Raising a lower bound with many small moment matrices: 6 electrons in 5 orbitals of hydrazoic acid

Hydrazoic acid (HN₃, SMILES N=[N+]=[N-], with its heavy atoms numbered from the left). It lies in the xy plane. Bond lengths in Å: N1–N2 1.19; N2–N3 1.12. We keep 6 electrons in 5 delocalized RHF/cc-pVDZ orbitals, named by their main parts, and freeze the other 16. Filled in the mean field: 1 = πz(N2–N3) + πz(N1–N2), 2 = π(N2–N3), 3 = πz(N2–N3) − πz(N1–N2). Empty: 4 = π*(N2–N3), 5 = πz*(N1–N2–N3).

Let a_p and b_p remove an up and a down electron from orbital p, and E_pq = a_p†a_q + b_p†b_q. Then H = Σ h_pq E_pq + ½ Σ (pq|rs) (E_pq E_rs − δ_qr E_ps) is defined by these rounded integrals, with h_pq = h_qp and (pq|rs) = (qp|rs) = (rs|pq). Any others are set to zero. That can drop small repulsion integrals, apart from their mean field, which we add to h. With that and the rounding, this H is only a model of the active space. Energies are in millihartree.
h11 = −2912, h22 = −2947, h33 = −2330, h44 = −2450, h55 = −2368, h13 = −139, h15 = 264, h24 = −145, h35 = −118
(11|11) = 519, (11|22) = 490, (11|33) = 420, (11|44) = 479, (11|55) = 513, (22|22) = 580, (22|33) = 384, (22|44) = 554, (22|55) = 493, (33|33) = 453, (33|44) = 406, (33|55) = 440, (44|44) = 568, (44|55) = 502, (55|55) = 536
(12|12) = 19, (13|13) = 117, (14|14) = 13, (15|15) = 122, (23|23) = 8, (24|24) = 158, (25|25) = 14, (34|34) = 10, (35|35) = 129, (45|45) = 19
(11|13) = 20, (11|15) = −84, (11|24) = 61, (11|35) = 11, (22|13) = 76, (22|15) = −67, (22|24) = 32, (22|35) = 67, (33|13) = −24, (33|15) = 31, (33|24) = −5, (33|35) = −26, (44|13) = 65, (44|15) = −39, (44|24) = 2, (44|35) = 66, (55|13) = 27, (55|15) = −57, (55|24) = 38, (55|35) = 22
(12|14) = 5, (12|23) = 8, (12|25) = −6, (12|34) = −5, (12|45) = −16, (13|15) = 8, (13|24) = −59, (13|35) = 114, (14|23) = −4, (14|25) = −13, (14|34) = 4, (14|45) = −2, (15|24) = −97, (15|35) = 16, (23|25) = 4, (23|34) = −7, (23|45) = −7, (24|35) = −69, (25|34) = −6, (25|45) = 3, (34|45) = 6

E₀ is the lowest energy of this finite-basis H for 6 electrons with total spin 0. ⟨H⟩ is linear in the moments γ_pq = ⟨E_pq⟩ and Γ(pq|rs) = ⟨E_pq E_rs⟩ − δ_qr γ_ps, the spin-free one- and two-electron reduced density matrices (RDMs). As H is real, we can take the state to be real, with γ_pq = γ_qp and Γ(pq|rs) = Γ(rs|pq) = Γ(qp|sr). Minimizing ⟨H⟩ over all values of the moments that meet a chosen set of necessary conditions is a semidefinite program, and gives a lower bound (the variational 2-RDM method, or bootstrap).

Our operators are the excitations E_pq, the triplet excitations M_pq = √6 b_p†a_q, the singlet pairs S_pq = b_q a_p + b_p a_q, the triplet pairs T_pq = √6 a_q a_p, the hole pairs S† and T†, and c_p = √2 a_p and c†. The square roots only clear fractions. Averaging a state over all directions of its spin leaves γ and Γ unchanged, so we always do so, for trial states too. Then γ and Γ determine the averages of our operators' products. Normal ordering gives
⟨S_pq†S_rs⟩ = Γ(pr|qs) + Γ(ps|qr)
⟨T_pq†T_rs⟩ = Γ(pr|qs) − Γ(ps|qr)
For holes, add 2δ_pq w_rs + 2δ_rs w_pq − δ_ps w_rq − δ_rq w_ps to each Γ(pq|rs), where w = δ − γ.

The N-representability conditions that we impose are:
- Sum rules, two for the number of electrons and one for the total spin: Σ γ_pp = 6, Σ_r Γ(pq|rr) = 5γ_pq and Σ_r Γ(pr|rq) = −γ_pq.
- Box bounds: 0 ≤ γ_pp ≤ 2, 0 ≤ Γ(pp|qq) ≤ 4, and any other γ is within ±1 and Γ within ±2.
- ⟨A†A⟩ ≥ 0 for each single operator A above.
- The square O†O has ⟨O†O⟩ ≥ 0 for every real combination O of the operators in a chosen basis, so that their moment matrix ⟨A†B⟩ is positive semidefinite. It has a block for each type of operator, and the constant 1 counts as type E. Complete blocks give the P (S, T), Q (S†, T†) and G (E, M) conditions.

This H is small enough to diagonalize, so we do that first. To make a trial state, we take the main kets of the exact lowest state, and optimize and round their amplitudes. This trial state, which we don't normalize, gives an upper bound. In its kets, pq creates the singlet pair a_p†b_q† + a_q†b_p†, and pp creates a_p†b_p†.
ψ = 200|11 22 33⟩ − 29|11 22 55⟩ − 24|11 33 44⟩ − 15|22 33 55⟩ + 9|15 24 33⟩ + 7|11 24 35⟩ + 5|11 44 55⟩ − 5|15 22 33⟩ − 4|11 24 33⟩ − 3|11 23 45⟩ + 3|11 24 55⟩ − 3|12 33 45⟩ + 3|13 22 55⟩ + 3|33 44 55⟩ − 2|13 24 55⟩ − 2|13 44 55⟩
Its energy is U ≈ −10016.247, and its correlation energy, counted from its first ket, is 78. The orbitals hold 1.98, 1.95, 1.95, 0.05 and 0.07 electrons. By the gap we mean U minus the lower bound, and by a gain or loss a rise or fall of the lower bound. We also solve with complete blocks beforehand, and use that bound and E₀ to judge our progress and decide when to stop.

We start with these operators in the basis:
Complete blocks: E, M, S, T
The bound is then −10030.26.

Small matrices are cheaper than large ones, so instead of enlarging that basis we now choose small sets of operators of one type, and require each set's own moment matrix to be positive semidefinite. Sets may overlap. A step can start a new set, extend one, or merge two, and its cost is the number of new entries below the diagonal. At each step we look for moves that would rule out the current minimizer, and shortlist them by cheap estimates that use ψ. We try each candidate by solving again, and keep the one that gains most for its cost. Those that we show or work through are picked afterwards: the best of each sort of move, and a random sample of the others. Choices are made before rounding, and ties or very near ties are broken arbitrarily. Gains, losses and computed bounds follow from the rounded gaps, so a very small gain or loss shows as zero. Moments, matrix entries, weights and other diagnostics are each rounded from unrounded values, so they can disagree in the last digits, or show as zero when small. Numbers are computed in floating point unless they are called proved. Proved bounds are rounded outwards, and the windows between them come from the printed numbers, as do percentages. By the minimizer we mean the optimal moments, taken near their analytic centre if they aren't unique.

The dual solution is a certificate: it writes ⟨H⟩ as the bound plus nonnegative terms, such as weighted squares. A term's slack is its value in ψ, so the slacks add up to the gap and show where the bound, or ψ, falls short. In a tight certificate, an operator's square can therefore have a large weight only if the operator nearly annihilates ψ. A certificate's split into squares isn't unique, so squares that we quote in different places can come from different splits.

Step 1. The gap is 14.01. We try 17 candidates, and show 7.
Terms with most slack, taking at most one from each block: the square of E35 + 0.61 E13 − 0.43 E33 − 0.39 E15 + … with weight 175 has 4.9; the square of M35 + 0.57 M13 + 0.54 M22 + 0.53 M44 + … with weight 17 has 1.4.
The off-diagonal moments that lower the minimizer's energy most, relative to ψ, are Γ(24|24) = −0.28 (−0.23 in ψ; coefficient 158 in ⟨H⟩, counting every term with this moment), Γ(15|15) = −0.20 (−0.14 in ψ; coefficient 122 in ⟨H⟩), Γ(35|35) = −0.33 (−0.28 in ψ; coefficient 129 in ⟨H⟩) and Γ(13|13) = −0.02 (0.02 in ψ; coefficient 117 in ⟨H⟩).
The minimizer has Γ(22|22) = 1.896 (1.93 in ψ), Γ(24|24) = −0.278 (−0.23 in ψ; coefficient 158 in ⟨H⟩), γ22 = 1.937, γ44 = 0.08 and Γ(44|44) = 0.06. For O = S22† + 0.14 S44†,
⟨O†O⟩ = [4 − 4γ22 + 2Γ(22|22)] + 0.0196[4 − 4γ44 + 2Γ(44|44)] + 0.56Γ(24|24) = 0.044 + 0.074 − 0.156 = −0.038, against 0.0022 in ψ.
candidate | a violated O | ⟨O†O⟩ | in ψ | cost | gain
start {S11†, S33†} | S11† + 0.4 S33† | −0.0065 | 0.069 | 1 | 0.01
start {S11†, S33†, S55†} | S11† + S33† + 0.3 S55† | −0.27 | 0.025 | 3 | 4.15
start {S15†, S35†} | S35† − 0.8 S15† | −0.0061 | 0.0015 | 1 | 0.07
start {S22†, S44†} | S22† + 0.14 S44† | −0.038 | 0.0022 | 1 | 0.80
start {S33†, S55†} | S33† + 0.2 S55† | −0.025 | 0.012 | 1 | 0.38
start {T13†, T15†} | T15† − 0.04 T13† | −0.000070 | 0.0013 | 1 | 0.00
start {T14†, T25†} | T14† − 0.7 T25† | −0.0069 | 0.021 | 1 | 0.03
We start {S11†, S33†, S55†}.

Step 2. The gap is 9.86. We try 18 candidates, and show 7.
Terms with most slack: the square of E35 + 0.87 E13 − 0.55 E15 + 0.53 E22 + … with weight 93 has 2.4; the square of M54 − 0.95 M12 + 0.86 M45 − 0.57 M23 + … with weight 5.1 has 0.9.
Off the diagonal, the energy is lowered most by Γ(15|24) = 0.232 (0.202 in ψ; coefficient −194 in ⟨H⟩), Γ(24|24) = −0.259 (−0.235 in ψ; coefficient 158 in ⟨H⟩) and Γ(13|22) = −0.043 (−0.022 in ψ; coefficient 152 in ⟨H⟩).
The minimizer has Γ(22|22) = 1.902 (1.931 in ψ) and Γ(34|34) = −0.15 (0.00 in ψ; coefficient 10 in ⟨H⟩). For A = S22†, B = S33† and C = S44†,
⟨A†A⟩ = 4 − 4γ22 + 2Γ(22|22) = 0.044
⟨A†B⟩ = 2Γ(23|23) = 0.006, ⟨B†B⟩ = 4 − 4γ33 + 2Γ(33|33) = 0.10
⟨A†C⟩ = 2Γ(24|24) = −0.52, ⟨B†C⟩ = 2Γ(34|34) = −0.29, ⟨C†C⟩ = 4 − 4γ44 + 2Γ(44|44) = 3.82
So O = A + 0.3B + 0.2C has ⟨O†O⟩ = −0.033, against 0.032 in ψ.
candidate | a violated O | ⟨O†O⟩ | in ψ | cost | gain
add S13† to {S11†, S33†, S55†} | S13† − S33† − 0.15 S55† | −0.025 | 0.0016 | 3 | 0.71
add S24† to {S11†, S33†, S55†} | S33† + 0.8 S11† + 0.22 S55† + 0.2 S24† | −0.00087 | 0.0036 | 3 | 0.00
add S44† to {S11†, S33†, S55†} | S33† + 0.7 S11† + 0.2 S55† + 0.1 S44† | −0.048 | 0.040 | 3 | 0.89
start {S13†, S24†, S35†} | S13† + 0.8 S35† − 0.5 S24† | −0.029 | 0.015 | 3 | 0.36
start {S22†, S33†, S44†} | S22† + 0.3 S33† + 0.2 S44† | −0.033 | 0.032 | 3 | 0.25
start {T13†, T24†} | T24† − 0.2 T13† | −0.0013 | 0.0025 | 1 | 0.02
start {T15†, T24†} | T15† − T24† | −0.042 | 0.0038 | 1 | 0.71
We start {T15†, T24†}.

Step 3. The gap is 9.15. We try 18 candidates, and show 5.
Slack in each block or other part of the certificate, leaving out any that rounds to zero: single operators 0.1, E 6.4, M 1.9, S 0.5, S† 0.1, T† 0.2.
The minimizer has Γ(33|33) = 1.922 (1.942 in ψ) and Γ(34|34) = −0.12 (0.00 in ψ; coefficient 10 in ⟨H⟩). For A = S33†, B = S55† and C = S44†,
⟨A†A⟩ = 4 − 4γ33 + 2Γ(33|33) = 0.095
⟨A†B⟩ = 2Γ(35|35) = −0.583, ⟨B†B⟩ = 4 − 4γ55 + 2Γ(55|55) = 3.80
⟨A†C⟩ = 2Γ(34|34) = −0.240, ⟨B†C⟩ = 2Γ(45|45) = 0.07, ⟨C†C⟩ = 4 − 4γ44 + 2Γ(44|44) = 3.81
So O = A + 0.15B + 0.06C has ⟨O†O⟩ = −0.0082, against 0.015 in ψ.
candidate | a violated O | ⟨O†O⟩ | in ψ | cost | gain
add S35† to {S11†, S33†, S55†} | S33† + 0.9 S11† − 0.5 S35† + 0.24 S55† | −0.0046 | 0.011 | 3 | 0.05
add S44† to {S11†, S33†, S55†} | S33† + 0.8 S11† + 0.2 S55† + 0.1 S44† | −0.039 | 0.040 | 3 | 0.61
start {S11†, S22†, S44†} | S22† + 0.5 S11† + 0.2 S44† | −0.051 | 0.030 | 3 | 0.35
start {S13†, S15†, S35†} | S13† + S35† − 0.5 S15† | −0.023 | 0.0035 | 3 | 0.74
start {T15†, T35†} | T15† − 0.7 T35† | −0.014 | 0.0001 | 1 | 0.14
We start {S13†, S15†, S35†}.

Step 4. The gap is 8.41. We try 18 candidates, and show 5.
The minimizer has γ44 = 0.074 (0.049 in ψ). For A = T14† and B = T25†,
⟨A†A⟩ = 6 − 3γ11 − 3γ44 + Γ(11|44) − Γ(14|41) = 0.0472
⟨A†B⟩ = Γ(12|45) − Γ(15|42) = 0.0840, ⟨B†B⟩ = 6 − 3γ22 − 3γ55 + Γ(22|55) − Γ(25|52) = 0.130
So O = A − 0.6B has ⟨O†O⟩ = −0.0068, against 0.019 in ψ.
candidate | a violated O | ⟨O†O⟩ | in ψ | cost | gain
merge {S11†, S33†, S55†} and {S13†, S15†, S35†} | S13† − S33† + 0.4 S35† − 0.3 S15† − 0.1 S55† | −0.036 | 0.0021 | 9 | 1.73
add S13† to {S11†, S33†, S55†} | S33† − 0.9 S13† + 0.14 S55† | −0.027 | 0.0004 | 3 | 0.93
add S35† to {S11†, S33†, S55†} | S11† + 0.8 S33† − 0.6 S35† + 0.2 S55† | −0.0087 | 0.0092 | 3 | 0.10
start {T14†, T25†} | T14† − 0.6 T25† | −0.0068 | 0.019 | 1 | 0.02
start {T24†, T35†} | T24† − 0.7 T35† | −0.021 | 0.0032 | 1 | 0.17
We add S13† to {S11†, S33†, S55†}.

Step 5. The gap is 7.48. We try 18 candidates, and show 6.
The minimizer has Γ(22|22) = 1.897 (1.931 in ψ), γ22 = 1.941, γ44 = 0.07, Γ(24|24) = −0.26 and Γ(44|44) = 0.05. For O = S22† + 0.1 S44†,
⟨O†O⟩ = [4 − 4γ22 + 2Γ(22|22)] + 0.01[4 − 4γ44 + 2Γ(44|44)] + 0.4Γ(24|24) = 0.030 + 0.038 − 0.104 = −0.036, against 0.0027 in ψ.
candidate | a violated O | ⟨O†O⟩ | in ψ | cost | gain
merge {S13†, S15†, S35†} and {S11†, S13†, S33†, S55†} | S11† + 0.7 S33† − 0.7 S35† + 0.2 S55† | −0.015 | 0.012 | 6 | 0.80
add S33† to {S13†, S15†, S35†} | S35† + 0.8 S13† − 0.8 S15† − 0.4 S33† | −0.014 | 0.0026 | 3 | 0.55
add S55† to {S13†, S15†, S35†} | S35† + 0.8 S13† − 0.8 S15† + 0.04 S55† | −0.0046 | 0.00062 | 3 | 0.19
add T35† to {T15†, T24†} | T24† − 0.7 T35† | −0.020 | 0.0032 | 2 | 0.25
start {S22†, S44†} | S22† + 0.1 S44† | −0.036 | 0.0027 | 1 | 0.45
start {T24†, T35†} | T24† − 0.7 T35† | −0.020 | 0.0032 | 1 | 0.24
We start {S22†, S44†}.

Step 6. The gap is 7.03. We try 18 candidates, and show 5.
Terms with most slack: the square of E24 − 0.68 E15 − 0.44 E35 + 0.44 + … with weight 243 has 1.5; the square of M54 − 0.87 M12 + 0.82 M45 − 0.61 M34 + … with weight 5.3 has 0.7.
candidate | a violated O | ⟨O†O⟩ | in ψ | cost | gain
merge {S13†, S15†, S35†} and {S11†, S13†, S33†, S55†} | S33† − 0.9 S35† + 0.8 S11† − 0.8 S13† + 0.2 S55† | −0.028 | 0.013 | 6 | 0.65
merge {S13†, S15†, S35†} and {S22†, S44†} | S22† − 0.8 S13† + 0.14 S44† | −0.025 | 0.0035 | 6 | 0.11
add S33† to {S13†, S15†, S35†} | S35† + 0.7 S13† − 0.7 S15† − 0.4 S33† | −0.012 | 0.0036 | 3 | 0.54
add S22† to {S11†, S13†, S33†, S55†} | S11† + 0.9 S33† + 0.5 S22† + 0.2 S55† | −0.017 | 0.016 | 4 | 0.06
start {T24†, T35†} | T24† − 0.8 T35† | −0.032 | 0.0033 | 1 | 0.26
We start {T24†, T35†}.

Step 7. The gap is 6.77. We try 18 candidates, and show 5.
Slack by part: E 4.2, M 1.5, S 0.5, S† 0.3, T† 0.3.
candidate | a violated O | ⟨O†O⟩ | in ψ | cost | gain
merge {S11†, S13†, S33†, S55†} and {S22†, S44†} | S22† + S33† + 0.2 S44† + 0.2 S55† | −0.16 | 0.037 | 8 | 0.89
add S33† to {S13†, S15†, S35†} | S35† − 0.8 S15† + 0.7 S13† − 0.4 S33† | −0.014 | 0.0029 | 3 | 0.56
add S44† to {S11†, S13†, S33†, S55†} | S11† + S33† + 0.2 S55† + 0.1 S44† | −0.020 | 0.042 | 4 | 0.29
start {S22†, S33†, S55†} | S33† + 0.6 S22† + 0.2 S55† | −0.042 | 0.033 | 3 | 0.07
start {T14†, T25†} | T14† − 0.6 T25† | −0.010 | 0.019 | 1 | 0.05
We add S33† to {S13†, S15†, S35†}.

Step 8. The gap is 6.21. We try 18 candidates, and show 5.
candidate | a violated O | ⟨O†O⟩ | in ψ | cost | gain
merge {S11†, S13†, S33†, S55†} and {S22†, S44†} | S22† + S33† + 0.2 S44† + 0.2 S55† | −0.17 | 0.037 | 8 | 0.90
merge {S22†, S44†} and {S13†, S15†, S33†, S35†} | S22† + 0.6 S33† + 0.2 S35† + 0.2 S44† + 0.04 S15† + 0.01 S13† | −0.059 | 0.053 | 8 | 0.24
add S33† to {S22†, S44†} | S22† + 0.6 S33† + 0.2 S44† | −0.055 | 0.055 | 2 | 0.19
start {T14†, T25†} | T14† − 0.6 T25† | −0.012 | 0.019 | 1 | 0.07
start {T15†, T35†} | T15† − 0.6 T35† | −0.0043 | 0.00020 | 1 | 0.03
We merge {S11†, S13†, S33†, S55†} and {S22†, S44†}.

Step 9. The gap is 5.31. We try 18 candidates, and show 8.
The minimizer has Γ(22|22) = 1.920 (1.931 in ψ) and Γ(23|25) = −0.005 (0.000 in ψ; coefficient 8 in ⟨H⟩). For A = S22†, B = S35† and C = S44†,
⟨A†A⟩ = 4 − 4γ22 + 2Γ(22|22) = 0.0679
⟨A†B⟩ = 2Γ(23|25) = −0.0100, ⟨B†B⟩ = 2 − γ33 − γ55 + Γ(33|55) + Γ(35|53) = 0.016
⟨A†C⟩ = 2Γ(24|24) = −0.496, ⟨B†C⟩ = 2Γ(34|54) = −0.016, ⟨C†C⟩ = 4 − 4γ44 + 2Γ(44|44) = 3.81
So O = A + 0.6B + 0.13C has ⟨O†O⟩ = −0.0054, against 0.0061 in ψ.
candidate | a violated O | ⟨O†O⟩ | in ψ | cost | gain
merge {S13†, S15†, S33†, S35†} and {S11†, S13†, S22†, S33†, S44†, S55†} | S22† + 0.8 S35† − 0.6 S15† + 0.14 S44† + 0.1 S11† + 0.03 S55† | −0.020 | 0.0025 | 8 | 0.28
add S22† to {S13†, S15†, S33†, S35†} | S35† − 0.7 S15† + 0.5 S13† + 0.2 S22† − 0.15 S33† | −0.0015 | 0.0024 | 4 | 0.03
add S55† to {S13†, S15†, S33†, S35†} | S33† − S35† − 0.9 S13† + 0.6 S15† + 0.14 S55† | −0.0072 | 0.0036 | 4 | 0.08
add S35† to {S11†, S13†, S22†, S33†, S44†, S55†} | S22† + 0.7 S35† + 0.6 S13† + 0.14 S44† | −0.013 | 0.0069 | 6 | 0.14
add T15† to {T24†, T35†} | T15† − 0.5 T35† | −0.0015 | 0.00032 | 2 | 0.00
start {S14†, S34†} | S14† − 0.4 S34† | −0.0020 | 0.015 | 1 | 0.00
start {T14†, T25†} | T14† − 0.7 T25† | −0.017 | 0.021 | 1 | 0.13
start {T15†, T35†} | T15† − 0.5 T35† | −0.0015 | 0.00032 | 1 | 0.00
We start {T14†, T25†}.

Step 10. The gap is 5.18. We try 18 candidates, and show 6.
Terms with most slack: the square of E24 − 0.72 E15 − 0.47 E35 − 0.34 E13 + … with weight 235 has 1.5; the square of M14 − 0.41 M25 + 0.34 M34 + 0.31 M32 + … with weight 16 has 0.33.
candidate | a violated O | ⟨O†O⟩ | in ψ | cost | gain
merge {S13†, S15†, S33†, S35†} and {S11†, S13†, S22†, S33†, S44†, S55†} | S22† + 0.8 S35† − 0.6 S15† + 0.14 S44† + 0.1 S11† + 0.03 S55† | −0.020 | 0.0025 | 8 | 0.21
merge {T15†, T24†} and {T24†, T35†} | T15† − T35† | −0.0033 | 0 | 1 | 0.00
add S35† to {S11†, S13†, S22†, S33†, S44†, S55†} | S22† + 0.7 S35† + 0.6 S13† + 0.14 S44† | −0.010 | 0.0069 | 6 | 0.09
add T45† to {T14†, T25†} | T14† − 0.7 T25† + 0.04 T45† | −0.0092 | 0.013 | 2 | 0.14
start {T12†, T23†, T45†} | T12† − 0.3 T23† + 0.06 T45† | −0.010 | 0.0041 | 3 | 0.09
start {T13†, T15†} | T15† + 0.2 T13† | −0.0012 | 0.0013 | 1 | 0.03
We add T45† to {T14†, T25†}.

We stop here, because the gap meets our target of 5.15. We did try 18 more candidates, which would have gained up to 0.20, but we leave them out. We end with 5 sets and 26 entries, for which the bound is −10021.29 and the gap is 5.04:
set | loss if removed
S13†, S15†, S33†, S35† | 1.65
S11†, S13†, S22†, S33†, S44†, S55† | 7.71
T15†, T24† | 0.73
T24†, T35† | 0.28
T14†, T25†, T45† | 0.27
Merging all the sets of each type would take 43 entries and leave a gap of 4.83.

Completing every block, which gives all of P, Q and G, would leave a gap of 4.31. Adding the T1 and T2 conditions as well, ⟨O†O + OO†⟩ ≥ 0 for every cubic O, would leave 1.097.

The sum-of-squares certificate for the conditions that we chose, rounded to rational numbers and verified in exact arithmetic, proves E₀ ≥ −10021.29. These are some of its main squares:
weight | operator | slack
289 | E24 − 0.41 E15 − 0.24 E35 + 0.5 + … | 1.3
156 | E15 + 0.37 E35 + 0.22 E13 + 0.28 + … | 0.5
71 | S33† − 0.6 S13† + 0.49 S11† + 0.18 S55† + … | 0.1
65 | E35 + 0.71 E13 − 0.42 E33 + 1.17 + … | 0.6
39 | M15 + 0.7 M11 + 0.62 M22 + 0.58 M44 + … | 0.3
31 | M24 − 0.53 M35 + 0.4 M22 + 0.4 M44 + … | 0.1
Since E24 takes an electron from the nearly empty π*(N2–N3), it nearly annihilates ψ, and its square averages to only 0.066 there.
Since E15 puts an electron into the nearly full orbital 1, it nearly annihilates ψ, and its square averages to only 0.035 there.
To see why S33† and S55† go together, note that S33†|11 22 55⟩ = S55†|11 22 33⟩. These kets have amplitudes −29 and 200 in ψ, so they cancel in S33† + 0.14 S55†. Its square averages to 0.0015 in ψ, against 0.083 for S33† alone.

With the trial state, we have proved −10021.29 ≤ E₀ ≤ −10016.24, a window of 5.05, or 6.5% of ψ's correlation energy. Our earlier diagonalization gave E₀ ≈ −10017.03, so the lower bound is off by 4.26 and the upper by 0.79.